47 particles with the Coulomb repulsion 1/r in a periodic 2D cell

47 identical classical particles lie in a periodic cell of area 47, which is a 1 : √2 rectangle. They and their images interact by v(r) = 1/r, in a uniform neutralizing background. Enclose e₀, the least value of the energy per particle e.

Bounds, including those on the frustration, are rounded outwards (lower ones down, upper ones up) after allowing for numerical error, which can move even a round value. Gaps come from the printed bounds.

The edges are 5.765, 8.153, and the wave exp(2πik·x) with indices (n₁ n₂) has k² = q/66.468, where q = 2n₁² + n₂². Take Ewald's split v = s + w with s = erfc(√π r)/r, and let a hat denote the Fourier transform. Then e = b + ½ Σ s(r) + ½ Σ m ŵ(k). The first sum is over a particle's partners and images, averaged over particles, and the second over k ≠ 0, with m = |Σ exp(2πik·x)|²/2209. The constant is b = [−ŝ(0) − w(0)]/2 = −2. Both sums are nonnegative, so e₀ ≥ −2.0001.

A Bravais lattice fits if its reciprocal basis has integer indices with determinant ±47. The best found are:
basis | q | first three r (partners) | ½ Σ s | ½ Σ m ŵ | e, at most
(1 8) (6 1) | 66, 73 | 0.996 (2), 1.048 (2), 1.22 (2) | 0.02261 | 0.02261 | −1.95478
(5 −4) (3 7) | 66, 67 | 0.996 (2), 1.004 (2), 1.393 (2) | 0.02491 | 0.02491 | −1.95018
(5 3) (4 −7) | 59, 81 | 0.942 (2), 1.104 (2), 1.239 (2) | 0.0260 | 0.0260 | −1.9480
(2 −7) (5 6) | 57, 86 | 0.926 (2), 1.137 (2), 1.22 (2) | 0.0276 | 0.0276 | −1.9448
The best of 304 numerical descents is lower by 0.00244. A particle's nearest partners average 0.17 at 0.93–0.94, 0.085 at 0.96, 0.085 at 0.98, 4.98 at 1.01–1.13, 0.085 at 1.15 and 0.085 at 1.17, and its verified energy gives e₀ ≤ −1.95722.

Following Delsarte and Yudin, move a function g(x) = Σ g_k cos(2πk·x)/47 from the first sum to the second. Both stay nonnegative if g lies below s summed over images and g_k ≥ −ŵ(k), and the bound rises by [g₀ − g(0)]/2. Linear programs find g, and Taylor bounds on boxes prove the inequality. Gaps are relative to the 0.0428 between b and the upper bound. Unused waves have g_k = 0, so their ½ Σ m ŵ is dropped, which is listed for the best trial on the same scale. The relaxed (dual) optimum can give an unused wave an impossible m ≤ −0.002, and the first with k² < 5.5 is named.
q up to | waves | lower bound | gap | dropped | violated | seconds
22 | 50 | −1.9963 | 91% | 50% | m(2 4) = −0.48 | 0.2
44 | 100 | −1.9842 | 63% | 49% | m(4 4) = −0.67 | 0.4
73 | 164 | −1.9807 | 55% | 14% | m(4 8) = −0.21 | 0.6
147 | 328 | −1.96070 | 8.1% | under 0.1% | m(5 10) = −0.049 | 0.6
219 | 492 | −1.96011 | 6.8% | under 0.1% | m(6 13) = −0.020 | 1.9
332 | 740 | −1.96009 | 6.7% | under 0.1% | m(12 7) = −0.0071 | 2.6
So −1.96009 ≤ e₀ ≤ −1.95722.

Some waves of the best certificate, with m averaged over those related by symmetry (uncertified; 0 means zero within the solvers' tolerance):
indices | number | q | k | ŵ | ŵ + g_k | m, relaxed | m, trial
(0 1) | 2 | 1 | 0.123 | 6.18 | 6.22 | 0 | 7×10⁻⁹
(1 0) | 2 | 2 | 0.173 | 3.83 | 3.86 | 0 | 7×10⁻⁶
(1 1) | 4 | 3 | 0.212 | 2.80 | 2.83 | 0 | 3×10⁻⁶
(5 1) | 4 | 51 | 0.876 | 0.0321 | 0.0137 | 0 | 0.0069
(5 3) | 4 | 59 | 0.942 | 0.0193 | 0.00434 | 0 | 0.0001
(0 8) | 2 | 64 | 0.981 | 0.0142 | 0.00038 | 0 | 0.020
(1 8) | 4 | 66 | 0.996 | 0.0125 | 0.00021 | 0 | 0.023
(5 4) | 4 | 66 | 0.996 | 0.0125 | 0.00044 | 0 | 3×10⁻⁶
(3 7) | 4 | 67 | 1.004 | 0.0118 | 0.00024 | 0 | 0.023
(4 6) | 4 | 68 | 1.011 | 0.0111 | 0 | 0.019 | 0.0086
(2 8) | 4 | 72 | 1.041 | 0.00873 | 0 | 0.28 | 0.31
(6 0) | 2 | 72 | 1.041 | 0.00873 | 0 | 0.086 | 0.056
(6 1) | 4 | 73 | 1.048 | 0.00822 | 0 | 0.17 | 0.42
(5 5) | 4 | 75 | 1.062 | 0.00730 | 0 | 0.15 | 1×10⁻⁵
(6 2) | 4 | 76 | 1.069 | 0.00688 | 0 | 0.13 | 0.033
(0 9) | 2 | 81 | 1.104 | 0.00512 | 0 | 0.13 | 0.0097
(4 7) | 4 | 81 | 1.104 | 0.00512 | 0 | 0.29 | 0.34
(6 3) | 4 | 81 | 1.104 | 0.00512 | 0 | 0.13 | 1×10⁻⁵
(3 8) | 4 | 82 | 1.111 | 0.00483 | 0 | 0.13 | 0.12
(1 9) | 4 | 83 | 1.117 | 0.00456 | 0 | 0.076 | 0.016
(5 6) | 4 | 86 | 1.137 | 0.00383 | 0 | 0.024 | 0.0013
Over all waves, and from unrounded values, the trial's ½ Σ (ŵ + g_k) m is 50% of the gap, with 7% from (5 1), and its pairs' s − g is the rest.

The infinite triangular crystal has e = −1.960516. This cell provably frustrates it, by between 0.00042 and 0.0033 per particle.